Temple's inequality for the Bose–Hubbard model on a graph of six sites and nine bonds

The bonds ⟨ij⟩ are 1–2, 1–3, 2–3, 2–4, 2–5, 2–6, 3–4, 3–5, 3–6. N bosons have H = −Σ t(bᵢ†bⱼ + bⱼ†bᵢ) + Σ U nᵢ(nᵢ − 1)/2. Enclose the lowest eigenvalue E₀ for
  (a) N = 3; t = 1 on 2–3 and 3 elsewhere; U = 20 on sites 2, 3 and 8 elsewhere
  (b) N = 3; t = 1; U = 12

Bounds on energies and overlaps are rounded outwards (lower ones down, upper ones up). Percentages come from the rounded numbers as printed.

(a) Use the symmetric wavefunction ψ of the N positions, labelled by the sites' occupations. A hop from a site with n bosons then carries a factor n. No off-diagonal element is positive, so by Perron–Frobenius some ground state is nonnegative and has every symmetry. Up to the site permutations (1 4 5 6), (1 4) and (2 3), the amplitudes (with their weights) are ψ₁ on 300000 (4), ψ₂ on 210000 (24), ψ₃ on 200100 (36), ψ₄ on 120000 (24), ψ₅ on 111000 (24), ψ₆ on 110100 (72), ψ₇ on 100110 (24), ψ₈ on 030000 (2), ψ₉ on 021000 (6). The weight w counts the configurations that share an amplitude, times N!/Π nᵢ!. H is symmetric for the squared norm Σ wψ², and ⟨H⟩ = Σ wψ(Hψ)/Σ wψ². On the amplitudes, H acts as
  (Hψ)₁ = 24ψ₁ − 18ψ₂
  (Hψ)₂ = −3ψ₁ + 7ψ₂ − 9ψ₃ − 6ψ₄ − 6ψ₅
  (Hψ)₃ = −6ψ₂ + 8ψ₃ − 12ψ₆
  (Hψ)₄ = −6ψ₂ + 20ψ₄ − 2ψ₅ − 18ψ₆ − 3ψ₈ − 3ψ₉
  (Hψ)₅ = −6ψ₂ − 2ψ₄ − 18ψ₆ − 6ψ₉
  (Hψ)₆ = −6ψ₃ − 6ψ₄ − 6ψ₅ − ψ₆ − 6ψ₇
  (Hψ)₇ = −18ψ₆
  (Hψ)₈ = −36ψ₄ + 60ψ₈ − 3ψ₉
  (Hψ)₉ = −12ψ₄ − 24ψ₅ − ψ₈ + 18ψ₉

Delete row and column 6. What is left maps (3, 4, 2, 2, 5, 1, 2, 5) to (0, −41, −8, −15, −58, 0, 33, −56), so none of its levels is below the smallest entry-by-entry ratio of the second vector to the first (Barta). By interlacing, the second level of these equations is at least β = −58/5. Then ⟨(H − E₀)(H − β)⟩ ≥ 0 gives E₀ ≥ ⟨H⟩ − σ²/(β − ⟨H⟩), for a state of variance σ² with ⟨H⟩ < β (Temple), while E₀ ≤ ⟨H⟩.

ψ = (1, 2, 2, 2, 4, 3, 2, 1, 3) has Hψ = (−12, −43, −32, −46, −88, −63, −54, −21, −67), and
  ⟨ψ|ψ⟩ = 4 + 96 + 144 + 96 + 384 + 648 + 96 + 2 + 54 = 1524
  ⟨ψ|Hψ⟩ = −48 − 2064 − 2304 − 2208 − 8448 − 13608 − 2592 − 42 − 1206 = −32520
  ⟨Hψ|Hψ⟩ = 576 + 44376 + 36864 + 50784 + 185856 + 285768 + 69984 + 882 + 26934 = 702024
So ⟨H⟩ = −32520/1524 = −2710/127 ≤ −21.3385 and σ² = 702024/1524 − (32520/1524)² ≈ 5.3106. In terms of the three sums, Temple's bound is (β⟨ψ|Hψ⟩ − ⟨Hψ|Hψ⟩)/(β⟨ψ|ψ⟩ − ⟨ψ|Hψ⟩), so E₀ ≥ [−(58/5)·(−32520) − 702024]/[−(58/5)·1524 + 32520] ≥ −21.8839.

ψ = (3, 7, 6, 8, 16, 12, 10, 4, 12) has Hψ = (−54, −158, −138, −178, −346, −252, −216, −84, −268), and
  ⟨ψ|ψ⟩ = 36 + 1176 + 1296 + 1536 + 6144 + 10368 + 2400 + 32 + 864 = 23852
  ⟨ψ|Hψ⟩ = −648 − 26544 − 29808 − 34176 − 132864 − 217728 − 51840 − 672 − 19296 = −513576
  ⟨Hψ|Hψ⟩ = 11664 + 599136 + 685584 + 760416 + 2873184 + 4572288 + 1119744 + 14112 + 430944 = 11067072
So ⟨H⟩ = −513576/23852 ≤ −21.5317 and σ² = 11067072/23852 − (513576/23852)² ≈ 0.3717. Then E₀ ≥ [−(58/5)·(−513576) − 11067072]/[−(58/5)·23852 + 513576] ≥ −21.5693. This state's squared overlap with the ground state is at least (β − ⟨H⟩)/(β − E₀) (Eckart), and so by the lower bound at least 0.996.

Hence −21.5693 ≤ E₀ ≤ −21.5317, a gap of 0.17% of the trial energy's depth below the best unsymmetrized configuration (at 0). Numerically (uncertified) E₀ ≈ −21.5442, so the lower bound has 67% of the slack.

(b) Now
  (Hψ)₁ = 36ψ₁ − 6ψ₂
  (Hψ)₂ = −ψ₁ + 11ψ₂ − 3ψ₃ − 2ψ₄ − 2ψ₅
  (Hψ)₃ = −2ψ₂ + 12ψ₃ − 4ψ₆
  (Hψ)₄ = −2ψ₂ + 12ψ₄ − 2ψ₅ − 6ψ₆ − ψ₈ − ψ₉
  (Hψ)₅ = −2ψ₂ − 2ψ₄ − 6ψ₆ − 2ψ₉
  (Hψ)₆ = −2ψ₃ − 2ψ₄ − 2ψ₅ − ψ₆ − 2ψ₇
  (Hψ)₇ = −6ψ₆
  (Hψ)₈ = −12ψ₄ + 36ψ₈ − 3ψ₉
  (Hψ)₉ = −4ψ₄ − 8ψ₅ − ψ₈ + 10ψ₉

Delete row and column 6. What is left maps (1, 1, 1, 1, 4, 1, 1, 3) to (30, −3, 10, −2, −10, 0, 15, −7), so β = −3.

ψ = (0, 1, 1, 2, 4, 3, 3, 1, 2) has Hψ = (−6, −4, −2, −7, −28, −23, −18, 6, −21), and
  ⟨ψ|ψ⟩ = 24 + 36 + 96 + 384 + 648 + 216 + 2 + 24 = 1430
  ⟨ψ|Hψ⟩ = −96 − 72 − 336 − 2688 − 4968 − 1296 + 12 − 252 = −9696
  ⟨Hψ|Hψ⟩ = 144 + 384 + 144 + 1176 + 18816 + 38088 + 7776 + 72 + 2646 = 69246
So ⟨H⟩ = −9696/1430 = −4848/715 ≤ −6.7804 and σ² = 69246/1430 − (9696/1430)² ≈ 2.4497. Then E₀ ≥ [−3·(−9696) − 69246]/[−3·1430 + 9696] = −6693/901 ≥ −7.4285.

ψ = (0, 2, 2, 5, 12, 9, 8, 2, 7) has Hψ = (−12, −18, −16, −31, −82, −63, −54, −9, −48), and
  ⟨ψ|ψ⟩ = 96 + 144 + 600 + 3456 + 5832 + 1536 + 8 + 294 = 11966
  ⟨ψ|Hψ⟩ = −864 − 1152 − 3720 − 23616 − 40824 − 10368 − 36 − 2016 = −82596
  ⟨Hψ|Hψ⟩ = 576 + 7776 + 9216 + 23064 + 161376 + 285768 + 69984 + 162 + 13824 = 571746
So ⟨H⟩ = −82596/11966 ≤ −6.9025 and σ² = 571746/11966 − (82596/11966)² ≈ 0.1356. Then E₀ ≥ [−3·(−82596) − 571746]/[−3·11966 + 82596] ≥ −6.9373. This state's squared overlap with the ground state is at least 0.991.

Hence −6.9373 ≤ E₀ ≤ −6.9025, a gap of 0.50% of the trial energy's depth below the best unsymmetrized configuration (at 0). Numerically E₀ ≈ −6.9090, so the lower bound has 81% of the slack.